H₅⁴⁺ as an irregular planar cluster, lowest π state: a lower bound from the local energy of a combination of Slater functions

An electron moves around these fixed nuclei, with positions (x, y, z) in bohr:
  1: charge 1 at (−5.2, 3.5, 0)
  2: charge 1 at (0.9, −1.6, 0)
  3: charge 1 at (7.5, −3.6, 0)
  4: charge 1 at (4.4, 5, 0)
  5: charge 1 at (−7.6, −3.3, 0)
E is the lowest level that is odd in z. In atomic units, without the constant repulsion between the nuclei, H = −∇²/2 + V, where V is the sum over the nuclei of −(charge)/(distance from the nucleus). The lowest such state is χ = z times a positive function, as it has no nodes beyond those that its symmetry forces. Since ∇²χ = 0, ∇²(χf) = χΔf, where Δf = ∇²f + 2∇χ·∇f/χ.
A variational calculation with many Gaussians gives E ≈ −0.6183 (computed). The task is to prove a lower bound without a basis set.

Terms that are alike share a coefficient, and are written as sums:
  Σ is over all the nuclei
  Σ_D is over nucleus 4
  Σ_F is over nucleus 5
  Σ_K is over the pair (2, 3), 6.9 apart
  Σ_M is over the pair (2, 4), 7.5 apart
Inside a sum, a is the electron's distance from the first nucleus and b from the second. So |∇a| = 1 and Δa = 4/a, and c = ∇a·∇b is the cosine of the angle between the directions to the two nuclei. Also r² = x² + y² + z².

For a positive function P, which may have cusps but no kink across a surface, the local energy of φ = χP is
  W = Hφ/φ = V − ΔP/(2P).
For any state ψ of this symmetry, integration by parts gives ⟨ψ|H − W|ψ⟩ = ∫|∇ψ − ψ∇φ/φ|²/2 ≥ 0, so E ≥ inf W (Barta's inequality). If P is a linear combination of fixed functions, W ≥ a given bound is one linear constraint on the coefficients for each point, so the best bound comes from linear programs, and needs no integrals. Only a few constraints are active. Adding a multiple of f to P changes W at the rate ((V − W)f − Δf/2)/P. The sum of these rates, weighted by the active constraints' Lagrange multipliers, is the rate at which the best bound starts to change, so it gives the coefficient's sign. The exception is an f that outgrows P far away, as a negative coefficient would then make P negative. Limits are for ε → 0⁺. Where W diverges, the constraint is that its leading coefficient is not negative, and the rates are those of that coefficient. The rates use the printed coefficients. Multipliers and optimized values are only computed. The multipliers add up to 1, apart from those where W diverges, and negligible ones are left out. “Proved” means that P > 0 and W ≥ the bound were verified for all configurations by interval arithmetic on boxes, with 1/r as a coordinate far away, and with each pole bounded through its coefficient. Proved bounds are rounded down, and the gaps and their percentages come from the bounds and E as printed.

Far away, W tends to −k²/2 if P falls off as exp(−kr), so the bound can only approach E if k ≤ √(−2E) ≈ 1.11. Start with equal orbitals on all the nuclei, P = Σ(exp(−a)). At a nucleus, W has a pole with coefficient 2/P minus the charge. For one nucleus of each kind:
  nucleus 1: P ≈ 1.001, coefficient 0.998
  nucleus 2: P ≈ 1.002, coefficient 0.996
  nucleus 3: P ≈ 1.001, coefficient 0.998
  nucleus 4: P ≈ 1.001, coefficient 0.998
  nucleus 5: P ≈ 1.001, coefficient 0.998
No pole is negative, and E ≥ −0.91 is proved, which leaves a gap of 0.29 to the computed E. W is lowest at (−3.5, −0.7, 0), 4.5 from nuclei 1 and 2, which is constraint (1).

Each new term comes from a scan of simple ones, with exponents and constants sized from the variational calculation. Every candidate in turn is added, with all the coefficients roughly optimized, and is set aside if that fails or makes them very large. One of the rest is picked by how close its bound comes to the computed E, with a penalty for a long formula. The other candidates shown are sampled afterwards, favouring those that gain, but leaving out any that beat it or nearly tie. Pairs of the candidates shown are tried too, though some may be skipped. A pair is kept only if it looks clearly better than those tried that include the term picked and have no tiny coefficient. These tries are reported only when they are adopted.

Round 1. About 220 candidates are tried for a term βf, including these:
  f = exp(−√(30 + r²)), Δf = (r²/(30 + r²) + r²/((30 + r²)√(30 + r²)) − 5/√(30 + r²)) exp(−√(30 + r²)).
  f = Σ_K((b² − a²) exp(−1.5b)), Δf = Σ_K((6a²/b − 12b − 2.25a² + 6ac + 2.25b²) exp(−1.5b)).
  f = Σ_D(a² exp(−a)), Δf = Σ_D((10 − 8a + a²) exp(−a)). It outgrows P far away, so β ≥ 0.
  f = Σ_M(ab exp(−0.5a − 0.5b)), Δf = Σ_M((4a/b + 4b/a − 3a − 3b + 2c + 0.5ab − ac − bc + 0.5abc) exp(−0.5a − 0.5b)). It outgrows P far away, so β ≥ 0.
  f = Σ_M((a² − b²) exp(−1.5a)), Δf = Σ_M((−12a + 6b²/a + 2.25a² − 2.25b² + 6bc) exp(−1.5a)).
With all the coefficients optimized again:
  f | rate at (1) | best β | bound
  exp(−√(30 + r²)) | 0.013 | 64 | −0.820
  Σ_K((b² − a²) exp(−1.5b)) | −0.000086 | no gain (meaning under about 1% of what is left to gain)
  Σ_D(a² exp(−a)) | −0.014 | no gain
  Σ_M(ab exp(−0.5a − 0.5b)) | 0.13 | 1.3 | −0.865
  Σ_M((a² − b²) exp(−1.5a)) | 0.91 | 0.0089 | −0.898
Keep exp(−√(30 + r²)), so that P = Σ(exp(−a)) + β exp(−√(30 + r²)).
With β = 70, E ≥ −0.83 is proved, which leaves a gap of 0.21.
At the optimum, the active constraint is:
  (1) (−5.6, −0.2, 0), 3.7 from nuclei 1 and 5: multiplier 1

Round 2. About 220 candidates are tried for a term γf, including these:
  f = Σ_F(exp(−1.5a)), Δf = Σ_F((2.25 − 6/a) exp(−1.5a)).
  f = Σ_F(exp(−3a)), Δf = Σ_F((9 − 12/a) exp(−3a)).
  f = x² exp(−√(30 + r²))/(30 + r²), Δf = (2/(30 + r²) − 9x²/((30 + r²)√(30 + r²)) − 18x²/(30 + r²)² + r²x²/(30 + r²)² + 5r²x²/((30 + r²)²√(30 + r²)) + 8r²x²/(30 + r²)³) exp(−√(30 + r²)).
With all the coefficients optimized again:
  f | rate at (1) | best γ | bound
  Σ_F(exp(−1.5a)) | −0.017 | −0.50 | −0.812
  Σ_F(exp(−3a)) | −0.00058 | no gain
  x² exp(−√(30 + r²))/(30 + r²) | 0.00053 | 530 | −0.771
Keep x² exp(−√(30 + r²))/(30 + r²), so that P = Σ(exp(−a)) + β exp(−√(30 + r²)) + γx² exp(−√(30 + r²))/(30 + r²).
With γ = 600 and β = 120, E ≥ −0.772 is proved, which leaves a gap of 0.15.
At the optimum, the active constraints are:
  (1) (−7.1, 0.3, 0), 3.6 from nucleus 5: multiplier 0.82
  (2) (0, 5.6, 0), 4.4 from nucleus 4: multiplier 0.18

Round 3. So far k = 1. Try other values in P = Σ(exp(−ka)) + β exp(−k√(30 + r²)) + γx² exp(−k√(30 + r²))/(30 + r²), optimizing the coefficients for each:
  k = 0.8: −0.721
  k = 0.88: −0.735
  k = 0.96: −0.757
  k = 1: −0.771
  k = 1.1: −0.814
Keep k = 0.8, so that P = Σ(exp(−0.8a)) + β exp(−0.8√(30 + r²)) + γx² exp(−0.8√(30 + r²))/(30 + r²).
With γ = 70 and β = 20, E ≥ −0.723 is proved, which leaves a gap of 0.10.

So far, P = Σ(exp(−0.8a)) + 20 exp(−0.8√(30 + r²)) + 70x² exp(−0.8√(30 + r²))/(30 + r²)
gives E ≥ −0.723. The gap is 17% of the binding energy, −E.

The search went further. Those steps are left out, as each gained little or was not proved, but they did lead to a better bound. The best one proved is E ≥ −0.702, which leaves a gap of 0.084, and comes from
  P = Σ(exp(−0.8a)) + 23 exp(−0.8√(30 + r²)) + 150x² exp(−0.8√(30 + r²))/(30 + r²) − 15z² exp(−0.8√(30 + r²))/(30 + r²) − 180x² exp(−1.5√(30 + r²)).